Weighted cluster bounds for the Kondo–Heisenberg model on the hexagonal close-packed lattice at n = 1/2

Spin-½ electrons move on an infinite three-dimensional lattice with sites A and B in each cell. Each site i also has a localized spin ½, labelled i′. Each cell's bonds, with the far end's cell offset in brackets, are of two types:
  α: A–B, B–A(1,0,0), B–A(0,1,0), B–A(0,0,1), B–A(1,0,1), B–A(0,1,1)
  β: A–A(1,0,0), B–B(1,0,0), A–A(0,1,0), B–B(0,1,0), A–A(1,−1,0), B–B(1,−1,0)
Each site has twelve bonds.

  H = Σ_bonds [−t T_ij + J′ S_i′·S_j′] + Σ_sites J_K S_i·S_i′,

with T_ij = Σ_σ (c†_iσ c_jσ + h.c.), n_i = n_i↑ + n_i↓ and S_i the spin at i. Here t = 1, J′ = 0.2 and J_K = 0.5. There are n = 1/2 electrons per site, or 1 per cell, and e is the ground-state energy per site. How well do clusters of 2 to 6 sites bound e from below?

Bounds are rounded outwards (lower ones down, upper ones up), and levels are rounded down unless marked “about”. Unless stated otherwise, gaps and percentages come from the printed numbers.

Single bonds. Sharing each site's terms equally among its bonds writes H − μ Σ n_i, with μ = −12, as a sum of two-site operators h.
  α, 6 per cell: h = −T_12 + 0.2 S_1′·S_2′ + (1/24)(S_1·S_1′ + S_2·S_2′) + (n_1 + n_2). With N = 0 to 4 electrons the lowest levels are −0.15, −0.1502, −0.1504, 1.8498 and 3.85.
  β, 6 per cell: the same h as α.
A cell has ⟨Σ n_i⟩ = 1, so e ≥ [6 × (−0.1504) + 6 × (−0.1504) − 12]/2 = −6.9024.

Upper bounds come from trial states. Uncorrelated sites, filled at random so as to minimize just the on-site terms, have energy −0.1875. A Fermi sea among frozen local spins (hardly any net spin) gives e ≤ −2.6214. Separate rods holding 1/3 of the bonds, in matrix-product states of bond dimension 50, give e ≤ −1.6240. A gap is the distance from a lower bound to −2.6214, relative to the energy −0.1875 + 2.6214 = 2.4339 gained over the uncorrelated sites.

Anderson's clusters. Averaging a ground state over the lattice's symmetries keeps its energy and gives equivalent terms equal means. All sites are equivalent. So if a cluster operator h has the same total coefficient, for each type of term, as one cell of H − μ Σ n_i, then 2e − μ = ⟨h⟩, which is at least the lowest level λ of h over all sectors of particle number and Sᶻ. Each bound has its own best μ, and a cluster's means refer to a mixture of the lowest states of h with the right density. The table gives the lower bound on e when each total is shared equally, and when the shares are optimized. Sites are named by position, so B100 is site B of cell (1,0,0).
row | sites | shape | bonds | largest sector | equal weights | optimized | gap | seconds
(a) | A000 B000 A010 | triangle | 2α 1β | 56 | −6.6116 | −6.4515 | 157% | <0.1
(b) | A000 B000 A010 A100 | complete graph | 3α 3β | 346 | −6.3015 | −6.3015 | 151% | 0.1
(c) | B000 A001 B001 A011 A101 | seven triangles | 6α 3β | 2252 | −5.4395 | −5.3733 | 113% | 1
(d) | B000 A010 B010 A100 B100 A110 | eight triangles | 6α 6β | 15184 | −4.3168 | −4.3168 | 70% | 30
(e) | A011 B100 A101 B101 A111 A201 | eight triangles | 6α 5β | 15184 | −4.7928 | −4.4260 | 74% | 63

Number the sites as listed, from 1. Row (a) has bonds α 12 23, β 13. Its optimized weights, at μ = −12, round to
  h = −6(T_12 + T_23)/2 − 6 T_13 + (S_1·S_1′ + S_3·S_3′)/2 + 1.2(S_1′·S_2′ + S_2′·S_3′)/2 + 1.2 S_1′·S_3′ + 18(n_1 + n_3)/2 + 6 n_2.
With 0, 1, 2, … electrons the lowest levels are about −0.900, −0.902, −0.904, 8.09, 17.09, 32.10, 47.10. The proved minimum gives e ≥ [−0.9040 − 12]/2 = −6.4520. A separate certificate, not shown, has less rounded coefficients, and its own minimum over all particle numbers gives −6.4515.

Row (c) has bonds α 12 14 15 23 34 35, β 24 25 45. In its certificate, at μ = −1.76, h is the sum over rows of the coefficient times the average of the operators.
operators | equal share | mean at equal shares (uncertified) | optimized coefficient, rounded
S_i·S_i′, total 1:
  S_1·S_1′, S_3·S_3′ | 2/5 | −0.14 | 0
  S_2·S_2′, S_4·S_4′, S_5·S_5′ | 3/5 | −0.01 | 1
n_i, total 3.52:
  n_1, n_3 | 2/5 | 0.43 | 0
  n_2, n_4, n_5 | 3/5 | 0.54 | 3.52
The terms that leave no choice add −6(T_12 + T_14 + T_15 + T_23 + T_34 + T_35)/6 − 6(T_24 + T_25 + T_45)/3 + 1.2(S_1′·S_2′ + S_1′·S_4′ + S_1′·S_5′ + S_2′·S_3′ + S_3′·S_4′ + S_3′·S_5′)/6 + 1.2(S_2′·S_4′ + S_2′·S_5′ + S_4′·S_5′)/3.
The levels are about −0.50, −4.76, −8.986, −8.986, −8.986, −7.58, −6.16, −3.11, 0.05, 3.25, 6.54. The proved minimum gives e ≥ [−8.9865 − 1.76]/2 ≥ −5.3733. Equal weights let ⟨S_2·S_2′⟩ exceed ⟨S_1·S_1′⟩ by 0.13, and the optimum brings both to about −0.01.

Reweighting (c) gains 0.0662, or 2.3% of its gap at equal weights. By the unrounded bounds of separate runs, reweighting only n_i gives 62% of that gain and only S_i·S_i′ gives 38%.

The gap 2.7519 of (c) splits among the terms of H by the difference of their uncertified means:
term | coefficient per site | mean in the bound | in the best trial state | part of the gap
T_ij on α bonds | −3 | 0.707 | 0.420 | 0.861
T_ij on β bonds | −3 | 1.000 | 0.420 | 1.740
S_i·S_i′ | 0.5 | −0.008 | −0.006 | 0.001
S_i′·S_j′ on α bonds | 0.6 | −0.167 | −0.083 | 0.050
S_i′·S_j′ on β bonds | 0.6 | −0.250 | −0.083 | 0.100

Result: −4.3168 ≤ e ≤ −2.6214, a gap of 70%. The lower bound comes from row (d), by a separate certificate that is not shown.